7 repelling beads joined by 11 springs

Classical beads a to g move in three dimensions. Each of the springs ab, ae, ag, bc, be, cd, cg, de, dg, ef, fg has the energy r²/2, and each of the 21 pairs of beads adds −ln r, r being their distance. Springs can cross. Enclose the lowest energy E₀.

Bounds are rounded outwards (lower ones down, upper ones up), the best c down, and energies in other dimensions up. Gaps come from the printed bounds.

For any w > 0, −ln r ≥ m(w) − wr²/2 with m = (1 + ln w)/2, and equality at w = 1/r². Giving each pair a weight w leaves Σ m(w) plus a quadratic form in the positions, with the matrix Ω = L − L(w), where L is the springs' graph Laplacian and L(w) that of the weights. So Ω ⪰ 0 proves E₀ ≥ Σ m(w).

Equal weights. The degrees are 3, 3, 3, 3, 4, 2, 4, and det(λ − L) = λ(λ³ − 11λ² + 36λ − 35)(λ³ − 11λ² + 38λ − 41). Its lowest nonzero root, 1.8013, must cover the eigenvalue 7w of L(w), so w = 0.2573 (rounded down) and E₀ ≥ −3.76.

Paths. There are 11, 10 pairs at graph distances D = 1, 2. Try w = c/D². By Cauchy–Schwarz a pair's r² is at most D times the sum of r² along a shortest path, so it loads each spring there by c/D, shared equally among such paths. The loads, divided by c, are
ag de ef fg: 1 + (7/3)/2 = 2.1667
bc be cg: 1 + 2/2 = 2
ae dg: 1 + (4/3)/2 = 1.6667
ab cd: 1 + 1/2 = 1.5
Loads up to 1 keep Ω ⪰ 0, so c ≈ 0.4615. The unrounded c gives m ≈ 0.1134, −0.5797 and E₀ ≥ −4.55. Testing Ω directly allows c = 0.5808, for −2.14.

Free weights. E is convex in the Gram matrix of the beads, so its minimum in 6 dimensions is easy to find, and its unrounded distances give the best w, here rounded down.
pairs | D | r | w | m
ab cd | 1 | 1.140 | 0.768 | 0.3680
ae dg | 1 | 1.164 | 0.738 | 0.3481
ag de | 1 | 1.550 | 0.416 | 0.0615
bc | 1 | 1.471 | 0.461 | 0.1128
be cg | 1 | 1.454 | 0.473 | 0.1257
ef fg | 1 | 1.498 | 0.445 | 0.0952
ac bd | 2 | 1.998 | 0.25 | −0.1931
ad | 2 | 2.217 | 0.203 | −0.2973
af df | 2 | 2.111 | 0.224 | −0.2481
bf cf | 2 | 2.830 | 0.124 | −0.5437
bg ce | 2 | 1.930 | 0.268 | −0.1584
eg | 2 | 1.332 | 0.563 | 0.2128
Ω has the diagonal 0.401, 0.656, 0.656, 0.401, 1.097, 0.414, 1.097, and exact elimination finds only the positive pivots 0.401, 0.522, 0.202, 0.007, 0.005, 0.005. So E₀ ≥ −0.262. Weights of 14 digits (<0.01 s) give −0.243601, and with the best of 150 descents in 3D,
−0.243601 ≤ E₀ ≤ −0.243600.

Relative to the spring energy, which the virial theorem fixes at 10.5, the gap is 33% with equal weights, 41% with paths, 18% with the best c and under 0.0001% with free weights. The relaxed optimum spans 3 dimensions (numerically), with Σx² = 5.30, 3.57, 0.860 along its principal axes. The best energies found in 1D (3.8969) and in 2D (0.0484) obey the same bound.